Sum-rule bounds on the Van Vleck susceptibility of iminoborane

Iminoborane, HBNH, is linear, in the order H–B–N–H′ along z. It has B–H = 1.18 Å, B–N = 1.24 Å and N–H′ = 1.00 Å. Ĥ is the Coulomb Hamiltonian of 10 electrons (4 more are frozen) in 10 orbitals: 3σ² 4σ² 5σ² 1π⁴ of Hartree–Fock (RHF) in aug-cc-pVDZ, and the 5 virtual combinations spanning their coupled response to a magnetic field along x. Its rounded integrals define a finite-basis problem, not the continuum one. Energies are in Eh, with totals counted from E(RHF) = −80.307 Eh. The Fock levels are 3σ −1.113 (62% on N), 4σ −0.736 (58% on N), 5σ −0.613, 1π −0.427 (73% on N), v₁ 0.233, v₂ 0.702, v₃ 0.919, v₄ 1.081 and v₅ 1.139. Percentages are uncertified weights of orbitals on atoms and, below, of vectors in excitations i → a of the RHF determinant (only the largest are listed).

ψ is the lowest of 5048 ¹A₁ states (in C₂v). An excited state n, at ω above it, has strength s = |⟨n|L_x|ψ⟩|², with the electrons' angular momentum taken about the centre of nuclear charge. Bound ξ_xx = ½Σs/ω in atomic units, from the sums m_k = Σsωᵏ, which are expectation values in ψ, and a sharp floor under ω. Bounds are rounded outwards. Widths are taken from the printed bounds; other table entries, intermediate steps and diagnostics use unrounded values.

L_x takes ψ into 4948 excited ¹B₂ states, as 44% 5σ → v₁, 17% 4σ → v₂ and 7.5% 5σ → v₂. The lowest (89% 5σ → v₁) has ω ≥ Δ = 0.522. Both ψ and Δ come from an untimed diagonalization, and are then verified. The sums are m₀ = 9.83807, m₁ = 8.55211, m₂ = 8.99431 and m₃ = 11.0768. Putting every ω at Δ gives Unsöld's ξ_xx ≤ ½m₀/Δ = 4.9190/0.522 ≈ 9.43. The mean is a₁ = m₁/m₀ = 0.86929, so by convexity ξ_xx ≥ 4.9190/0.86929 ≈ 5.65. With the variance b₁² = m₂/m₀ − a₁² ≈ 0.15857, the worst case is a 2×2 matrix with elements a₁, b₁ and a* that has one level at Δ. That needs a* = 0.522 + 0.15857/(0.86929 − 0.522) ≈ 0.9786, so ξ_xx ≤ 4.9190/(0.86929 − 0.15857/0.9786) ≈ 6.96. From m₃ the true element is a₂ ≈ 1.219, and 4.9190/(0.86929 − 0.15857/1.219) ≈ 6.65 is a lower bound again. In general the sums through m_2k fix k Lanczos steps, and ξ_xx = ½m₀/(a₁ − b₁²/(a₂ − b₂²/…)). As the derivatives of 1/ω alternate in sign, this is too low when cut off after a_k (Gauss), and too high when closed by the a* that puts a pole at Δ (Radau):
k | a_k | b_k | a* | ξ_xx ≥ | ≤ | width/middle
1 | 0.8693 | 0.3982 | 0.9786 | 5.65 | 6.96 | 21%
2 | 1.219 | 0.5303 | 1.691 | 6.65 | 6.85 | 3.0%
3 | 2.207 | 0.8827 | 2.033 | 6.793 | 6.829 | 0.53%
4 | 2.663 | 0.9660 | 2.003 | 6.8187 | 6.8252 | 0.095%
5 | 3.142 | 1.300 | 2.006 | 6.8224 | 6.8242 | 0.026%

The 5 steps take 170 ms. At k = 2, Gauss puts the rounded strengths 6.898 at 0.609 and 2.940 at 1.479, and Radau 5.132 at 0.522, 4.349 at 1.180 and 0.357 at 2.078. The uncertified spectrum's main lines are 4.83 at 0.522 (89% 5σ → v₁), 0.953 at 0.989 (84% 5σ → v₂) and 1.69 at 1.201 (62% 1π → v₄). Radau's pole at Δ gives 72% of its bound, and the real level 68% of ξ_xx. The upper side has 11% of the unrounded slack.

For comparison, coupled Hartree–Fock with all electrons and all of aug-cc-pVDZ gives ξ_xx = 7.38 (uncertified).